Quantum energy of scalar vibrations on a three-dimensional net with coordination 2, 3 and 5 at T = 1/4

The infinite net has sites A to E in each cell (r₁,r₂,r₃). The bonds are A–A(1,0,0), A–B, B–C, B–E(0,0,−1), C–D, D–E, D–E(−1,0,0), D–E(0,−1,0), D–E(−1,−1,0) and their translates, where a bare letter means cell 0. Each site has one displacement u, with mass 1 on A, B, C, E and 2 on D and a pinning energy (1/2)u². Bonds have energy ½κ(u − u′)², with κ = 1 on every bond. With ħ and Boltzmann's constant 1, bound W, the excess of the quantum over the classical mean energy per mode.

Bounds are rounded outwards (lower ones down, upper ones up), and the gaps between them come from the printed numbers.

W is the mean of g = T(y coth y − 1), y = 2√x, over the eigenvalues x = ω² of D, the matrix of force constants with each row divided by the mass of its site. As a sum of 2Tx/(x + ν²) over Matsubara frequencies ν, g(x) has derivatives of alternating sign. The absolute entries of D map the site weights (1, 1, 1, 1, 2) to (7, 8, 5, 15/2, 17), at most 17/2 times as much, so x ≤ 17/2, and pinning gives x ≥ 1/2.

Each of the two sites A and B has three springs to mass 1, so Dᵢᵢ = 4 and (D²)ᵢᵢ = 4² + 3×1 = 19.
Site C has one spring to mass 2 and one spring to mass 1, so Dᵢᵢ = 3 and (D²)ᵢᵢ = 3² + 1/2 + 1 = 21/2.
Site D has five springs to mass 1, so Dᵢᵢ = 3 and (D²)ᵢᵢ = 3² + 5×1/2 = 23/2.
Site E has four springs to mass 2 and one spring to mass 1, so Dᵢᵢ = 6 and (D²)ᵢᵢ = 6² + 4×1/2 + 1 = 39.

For k = 0, 1, …, the moments mₖ = ⟨xᵏ⟩ begin 1, 4, 99/5, 112, 6857/10, 4406, 584277/20, 1979563/10. The means of (17/2 − x)xᵏ begin 9/2, 71/5, 563/10, 2663/10, 28449/20, 164743/20. Those of (x − 1/2)xᵏ begin 7/2, 89/5, 1021/10, 6297/10, 81263/20, 540217/20, and with both factors 239/20, 246/5, 4763/20, 12893/10.

A Gauss, Radau or Lobatto rule replaces the spectrum by a few weighted nodes with the same moments up to order K, fixing none, one or both ends of x's range as nodes. The others are the roots of a polynomial that is orthogonal under the weight which vanishes at those ends. The rule integrates a Hermite interpolant of g, whose remainder has one sign, so rules with a node at 1/2 give lower bounds and the others upper bounds.
K = 1: Lobatto gives (9/16) g(1/2) + (7/16) g(17/2) ≈ 0.083 + 0.528, so W ≥ 0.611.
   Gauss gives g(4), so W ≤ 0.751.
K = 2: Radau gives (76/321) g(1/2) + (245/321) g(178/35) ≈ 0.035 + 0.670, so W ≥ 0.705.
   Radau gives (405/481) g(142/45) + (76/481) g(17/2) ≈ 0.539 + 0.191, so W ≤ 0.730.
K = 3: Lobatto gives 0.14954 g(1/2) + 0.75378 g(984/239) + 0.09668 g(17/2) ≈ 0.02213 + 0.57675 + 0.11677, so W ≥ 0.7156.
   Gauss, from the roots of 95x² − 820x + 1399, gives 0.57996 g(2.3410) + 0.42004 g(6.2906) ≈ 0.30064 + 0.42179, so W ≤ 0.7225.
K = 4: Radau, from the roots of 4051x² − 38657x + 78425, gives 0.06666 g(1/2) + 0.59850 g(2.9258) + 0.33484 g(6.6168) ≈ 0.00986 + 0.36334 + 0.34698, so W ≥ 0.7201.
   Radau, from the roots of 5171x² − 39889x + 61177, gives 0.49378 g(2.1118) + 0.46436 g(5.6022) + 0.041857 g(17/2) ≈ 0.2375 + 0.4335 + 0.0506, so W ≤ 0.7216.
K = 5: Lobatto, from the roots of 170101x² − 1476062x + 2687255, gives 0.04451 g(1/2) + 0.54385 g(2.5989) + 0.385986 g(6.07862) + 0.02565 g(17/2) ≈ 0.00659 + 0.30380 + 0.37937 + 0.03098, so W ≥ 0.72074.
   Gauss, from the roots of 6678x³ − 86560x² + 329423x − 351740, gives 0.35443 g(1.8035) + 0.4096873 g(4.192722) + 0.235880 g(6.96577) ≈ 0.151604 + 0.317252 + 0.252322, so W ≤ 0.72118.
K = 6: Radau, from the roots of 1662670x³ − 23146484x² + 97239383x − 118453800, gives 0.0209196 g(1/2) + 0.425000 g(2.14326) + 0.3538478 g(4.689056) + 0.2002329 g(7.088956) ≈ 0.0030955 + 0.2066337 + 0.2947858 + 0.2165154, so W ≥ 0.721030.
   Radau, from the roots of 2364178x³ − 28608396x² + 100918297x − 100437272, gives 0.304001 g(1.69749) + 0.40314462 g(3.7768103) + 0.2817685 g(6.626481) + 0.0110855 g(17/2) ≈ 0.1242096 + 0.2912796 + 0.2922459 + 0.0133887, so W ≤ 0.721124.

Gaps are relative to the last row's midpoint, W ≈ 0.721, and K = 9 is skipped.
K | W ≥ | W ≤ | gap/W
6 | 0.721030 | 0.721124 | 0.013%
7 | 0.721070 | 0.721099 | 0.0040%
8 | 0.7210869 | 0.7210942 | 0.0010%
10 | 0.72109121 | 0.72109181 | 8.3×10⁻⁵%
These rules and 16 exact moments took 0.2 s. The Wigner–Kirkwood series begins 4/3 − 44/25 + 512/135 − 219424/23625 ≈ −5.922, with growing terms. Over a range of T, K = 8 gives:
T | W ≥ | W ≤
1 | 0.309048 | 0.309049
1/2 | 0.520917 | 0.520918
1/4 | 0.721086 | 0.721095
1/8 | 0.843466 | 0.843526
1/16 | 0.905938 | 0.906011

The derivatives of √x and ln x alternate too, so the K = 10 rules put the zero-point energy per mode at 0.968482 ≤ ⟨ω⟩/2 ≤ 0.968497. Applied to T ln(2 sinh y), which includes the classical T ln(ω/T), they give the whole free energy per mode, 0.967983 ≤ f ≤ 0.968009.